Anticommuting sets for ten Pauli strings on four qubits

Each site has a spin ½ with Pauli matrices X, Y, Z, and a string is a product of these. Enclose the lowest eigenvalue E₀ of
  (a) H = Z₁ − X₂ − 2X₃ − 2Z₁Z₂ + 2Z₁Z₃ − X₂X₃ − Z₂Y₃ + Y₂X₄ − X₂Z₄ − 2Y₂X₃Y₄
  (b) H = 2Z₁ + X₂ − 3X₃ + 3Z₁Z₂ + Z₁Z₃ + 3X₂X₃ − 2Z₂Y₃ + Y₂X₄ − 3X₂Z₄ − 2Y₂X₃Y₄

Bounds are rounded outwards (lower ones down, upper ones up). Percentages come from the rounded numbers as printed.

(a) Giving each term its own lowest eigenvalue, E₀ ≥ −14. These terms anticommute:
  X₂ with Z₁Z₂, Z₂Y₃, Y₂X₄, Y₂X₃Y₄
  X₃ with Z₁Z₃, Z₂Y₃
  Z₁Z₂ with X₂X₃, Y₂X₄, X₂Z₄, Y₂X₃Y₄
  Z₁Z₃ with X₂X₃, Z₂Y₃, Y₂X₃Y₄
  X₂X₃ with Y₂X₄, Y₂X₃Y₄
  Z₂Y₃ with Y₂X₄, X₂Z₄
  Y₂X₄ with Y₂X₃Y₄
A sum Σ aP of mutually anticommuting strings squares to Σ a², so it is at least −√(Σ a²). Splitting the terms into such groups,
  −2Z₁Z₂ − X₂X₃ + Y₂X₄ − 2Y₂X₃Y₄ ≥ −√(4 + 1 + 1 + 4) = −√10
  −2X₃ + 2Z₁Z₃ − Z₂Y₃ ≥ −√(4 + 4 + 1) = −3
  Z₁ − X₂ − X₂Z₄ ≥ −3 (term by term)
and E₀ ≥ −6 − √10 ≥ −9.1623.

Putting a = ⟨P⟩ gives Σ⟨P⟩² ≤ 1 on any such set. These inequalities can be added with weights, even where the sets overlap. The weighted sets
  2 × {Z₁}
  5 × {X₃, Z₁Z₃, Z₂Y₃}
  2 × {Z₁Z₂, X₂Z₄}
  3 × {X₂, Z₁Z₂, Y₂X₄, Y₂X₃Y₄}
  2 × {Z₁Z₂, X₂X₃, Y₂X₄, Y₂X₃Y₄}
  1 × {Z₁Z₃, X₂X₃, Y₂X₃Y₄}
add up to 2⟨Z₁⟩² + 3⟨X₂⟩² + 5⟨X₃⟩² + 7⟨Z₁Z₂⟩² + 6⟨Z₁Z₃⟩² + 3⟨X₂X₃⟩² + 5⟨Z₂Y₃⟩² + 5⟨Y₂X₄⟩² + 2⟨X₂Z₄⟩² + 6⟨Y₂X₃Y₄⟩² ≤ 15. By Cauchy–Schwarz, with each squared coupling divided by its coefficient in that sum,
  ⟨H⟩² ≤ 15·(1/2 + 1/3 + 4/5 + 4/7 + 4/6 + 1/3 + 1/5 + 1/5 + 1/2 + 4/6) = 501/7,
so E₀ ≥ −8.4600.

For an upper bound, take these blocks side by side (unnormalized, with Z = 1 on ↑):
  |↓⟩ on site 1, with ⟨Z₁⟩ = −1
  (4 − i)|↑↑↑⟩ + (1 + i)|↑↑↓⟩ + 3|↑↓↑⟩ + |↑↓↓⟩ + 7|↓↑↑⟩ + (−3 − 2i)|↓↑↓⟩ + (4 − i)|↓↓↑⟩ − 2|↓↓↓⟩ on sites 2, 3 and 4, with ⟨X₂⟩ = ⟨X₂X₃⟩ = 33/56, ⟨Z₂⟩ = −27/56, ⟨X₃⟩ = ⟨X₂Z₄⟩ = 47/56, ⟨Z₃⟩ = 25/56, ⟨Y₂X₄⟩ = −19/56, ⟨Z₂Y₃⟩ = 13/56, ⟨Y₂X₃Y₄⟩ = 27/56
A term's mean is the product of its parts' means in the blocks. This gives ⟨H⟩ = −1 − 33/56 − 2·(47/56) − 2·(−1)·(−27/56) + 2·(−1)·(25/56) − 33/56 − 13/56 − 19/56 − 47/56 − 2·(27/56) = −453/56 ≤ −8.0892.

Hence −8.4600 ≤ E₀ ≤ −8.0892, a gap of 4.6% of the trial energy's depth below the spectrum's mean (at 0). Numerically (uncertified) E₀ ≈ −8.1510, so the lower bound has 83% of the slack. In the numerical ground state the sets have Σ⟨P⟩² ≈ 1.00, 0.97, 0.94, 0.96, 0.88, 0.78. Equality in the bound would need, among other things, ⟨Z₁Z₃⟩ ≈ −0.59, ⟨Y₂X₃Y₄⟩ ≈ 0.59 and ⟨Z₂Y₃⟩ ≈ 0.35, where that state has −0.50, 0.52 and 0.25.

(b) Term by term, E₀ ≥ −21. Grouping the terms,
  3Z₁Z₂ + 3X₂X₃ + Y₂X₄ − 2Y₂X₃Y₄ ≥ −√(9 + 9 + 1 + 4) = −√23
  −3X₃ + Z₁Z₃ − 2Z₂Y₃ ≥ −√(9 + 1 + 4) = −√14
  2Z₁ + X₂ − 3X₂Z₄ ≥ −6 (term by term)
and E₀ ≥ −6 − √14 − √23 ≥ −14.5375.

The weighted sets
  3 × {Z₁}
  5 × {X₃, Z₁Z₃, Z₂Y₃}
  3 × {Z₁Z₂, X₂Z₄}
  2 × {Z₂Y₃, X₂Z₄}
  2 × {X₂, Z₁Z₂, Y₂X₄, Y₂X₃Y₄}
  6 × {Z₁Z₂, X₂X₃, Y₂X₄, Y₂X₃Y₄}
add up to 3⟨Z₁⟩² + 2⟨X₂⟩² + 5⟨X₃⟩² + 11⟨Z₁Z₂⟩² + 5⟨Z₁Z₃⟩² + 6⟨X₂X₃⟩² + 7⟨Z₂Y₃⟩² + 8⟨Y₂X₄⟩² + 5⟨X₂Z₄⟩² + 8⟨Y₂X₃Y₄⟩² ≤ 21. By Cauchy–Schwarz,
  ⟨H⟩² ≤ 21·(4/3 + 1/2 + 9/5 + 9/11 + 1/5 + 9/6 + 4/7 + 1/8 + 9/5 + 4/8) = 84527/440,
so E₀ ≥ −13.8603.

For an upper bound, take these blocks side by side:
  |↓⟩ on site 1, with ⟨Z₁⟩ = −1
  (1 − i)|↑↑↑⟩ + 6|↑↑↓⟩ + |↑↓↑⟩ + (5 + 2i)|↑↓↓⟩ + |↓↑↑⟩ + (−4 − i)|↓↑↓⟩ + |↓↓↑⟩ − 3|↓↓↓⟩ on sites 2, 3 and 4, with ⟨X₂⟩ = −37/48, ⟨Z₂⟩ = 5/12, ⟨X₃⟩ = 11/12, ⟨Z₃⟩ = 1/6, ⟨X₂X₃⟩ = −19/24, ⟨X₂Z₄⟩ = 41/48, ⟨Y₂X₄⟩ = −7/48, ⟨Z₂Y₃⟩ = 1/3, ⟨Y₂X₃Y₄⟩ = 3/8
This gives ⟨H⟩ = 2·(−1) − 37/48 − 3·(11/12) + 3·(−1)·(5/12) + (−1)·(1/6) + 3·(−19/24) − 2·(1/3) − 7/48 − 3·(41/48) − 2·(3/8) = −215/16 = −13.4375.

Hence −13.8603 ≤ E₀ ≤ −13.4375, a gap of 3.1% of the trial energy's depth below the spectrum's mean (at 0). Numerically E₀ ≈ −13.5399, so the lower bound has 76% of the slack. In the ground state the sets have Σ⟨P⟩² ≈ 1.00, 0.99, 0.94, 0.87, 0.95, 0.98. Equality in the bound would need, among other things, ⟨Z₂Y₃⟩ ≈ 0.43, ⟨Z₁Z₃⟩ ≈ −0.30 and ⟨Z₁Z₂⟩ ≈ −0.41, where that state has 0.29, −0.16 and −0.39.